A conformal image of the disc, of degree 13 and with twofold symmetry

The region is the image of |z| < 1 under f = z + z³/3 + z⁵/5 + z⁷/7 + z⁹/12 + z¹¹/22 + z¹³/26. Bound the lowest eigenvalue λ of the continuum −∇² with a hard wall.

Bounds are rounded outwards (lower ones down, upper ones up). Gaps and percentages come from the printed bounds.

Here f′ = 1 + z² + z⁴ + z⁶ + 3z⁸/4 + z¹⁰/2 + z¹²/2. As (1 − z²)f′ = 1 − z⁸/4 − z¹⁰/4 − z¹⁴/2 has a positive real part, f is close-to-convex and so one-to-one (Kaplan). Pulled back to the disc, with z = r exp(iθ), the problem is −∇²ψ = λ|f′|²ψ. The area is π(1 + 1/3 + 1/5 + 1/7 + 1/16 + 1/44 + 1/52) ≤ 1.78065π, so with j = 2.4048255…, Faber–Krahn gives λ ≥ j²/1.78065 ≥ 3.247. The trial state 1 − r² gives λ ≤ 1/(1/6 + 1/60 + 1/210 + 1/504 + 1/1760 + 1/6864 + 1/10920) ≤ 5.239. The torsion function solves −∇²w₁ = |f′|² term by term:

source | term of w₁ | ∫source×w₁/π
1 | (1 − r²)/4 | 0.161010
r⁴ | (1 − r⁶)/36 | 0.029406
r⁸ | (1 − r¹⁰)/100 | 0.012360
r¹² | (1 − r¹⁴)/196 | 0.006833
9r¹⁶/16 | (1 − r¹⁸)/576 | 0.002445
r²⁰/4 | (1 − r²²)/1936 | 0.000753
r²⁴/4 | (1 − r²⁶)/2704 | 0.000553
2r² × cos 2θ | (r² − r⁴)/6 × cos 2θ | 0.024512
2r⁶ × cos 2θ | (r² − r⁸)/30 × cos 2θ | 0.010542
2r¹⁰ × cos 2θ | (r² − r¹²)/70 × cos 2θ | 0.005909
3r¹⁴/2 × cos 2θ | (r² − r¹⁶)/168 × cos 2θ | 0.002844
3r¹⁸/4 × cos 2θ | (r² − r²⁰)/528 × cos 2θ | 0.000992
r²²/2 × cos 2θ | (r² − r²⁴)/1144 × cos 2θ | 0.000488
2r⁴ × cos 4θ | (r⁴ − r⁶)/10 × cos 4θ | 0.006537
2r⁸ × cos 4θ | (r⁴ − r¹⁰)/42 × cos 4θ | 0.003663
3r¹²/2 × cos 4θ | (r⁴ − r¹⁴)/120 × cos 4θ | 0.001763
r¹⁶ × cos 4θ | (r⁴ − r¹⁸)/308 × cos 4θ | 0.000819
3r²⁰/4 × cos 4θ | (r⁴ − r²²)/624 × cos 4θ | 0.000453
2r⁶ × cos 6θ | (r⁶ − r⁸)/14 × cos 6θ | 0.002338
3r¹⁰/2 × cos 6θ | (r⁶ − r¹²)/72 × cos 6θ | 0.001120
r¹⁴ × cos 6θ | (r⁶ − r¹⁶)/220 × cos 6θ | 0.000519
r¹⁸ × cos 6θ | (r⁶ − r²⁰)/364 × cos 6θ | 0.000382
3r⁸/2 × cos 8θ | (r⁸ − r¹⁰)/24 × cos 8θ | 0.000620
r¹² × cos 8θ | (r⁸ − r¹⁴)/132 × cos 8θ | 0.000286
r¹⁶ × cos 8θ | (r⁸ − r¹⁸)/260 × cos 8θ | 0.000210
r¹⁰ × cos 10θ | (r¹⁰ − r¹²)/44 × cos 10θ | 0.000149
r¹⁴ × cos 10θ | (r¹⁰ − r¹⁶)/156 × cos 10θ | 0.000109
r¹² × cos 12θ | (r¹² − r¹⁴)/52 × cos 12θ | 0.000053

The last column adds up to m₁ ≤ 0.27767. The disc with the same torsional rigidity πm₁ has a lower level (Kohler-Jobin), so λ ≥ j²/√(8m₁) ≥ 3.8802. Iterate −∇²wₙ₊₁ = |f′|²wₙ exactly, with mₙ = ∫|f′|²wₙ/π and m₀ = area/π. Then wₙ has the energy m₂ₙ₋₁/m₂ₙ, an upper bound, and the variance m₂ₙ₋₂/m₂ₙ − (m₂ₙ₋₁/m₂ₙ)². From below, Payne–Rayner's (∫ψ)² ≥ (4π/λ)∫ψ² gives λ²ⁿ⁺¹ ≥ 4/m₂ₙ, and Temple can use λ₂ ≥ 6.49, twice Faber–Krahn's bound (Krahn–Szegő).

n | m₂ₙ₋₁ | m₂ₙ | variance | Payne–Rayner | Temple | upper | Temple's gap/upper | time so far
1 | 0.2776678 | 0.05684263 | 7.464 | 4.1285 | 0.234 | 4.885 | 95% | 8 ms
2 | 0.01203105 | 0.002567605 | 0.183 | 4.3501 | 4.584 | 4.686 | 2.2% | 60 ms
3 | 0.0005495298 | 0.0001177461 | 0.025 | 4.4391 | 4.653 | 4.6671 | 0.30% | 0.2 s

The best mixtures of the first two, three and four iterates put λ in [4.608, 4.674], [4.6606, 4.6633] and [4.663170, 4.663186]. Against the last upper bound, Faber–Krahn is 30% too low, and Kohler-Jobin 17%.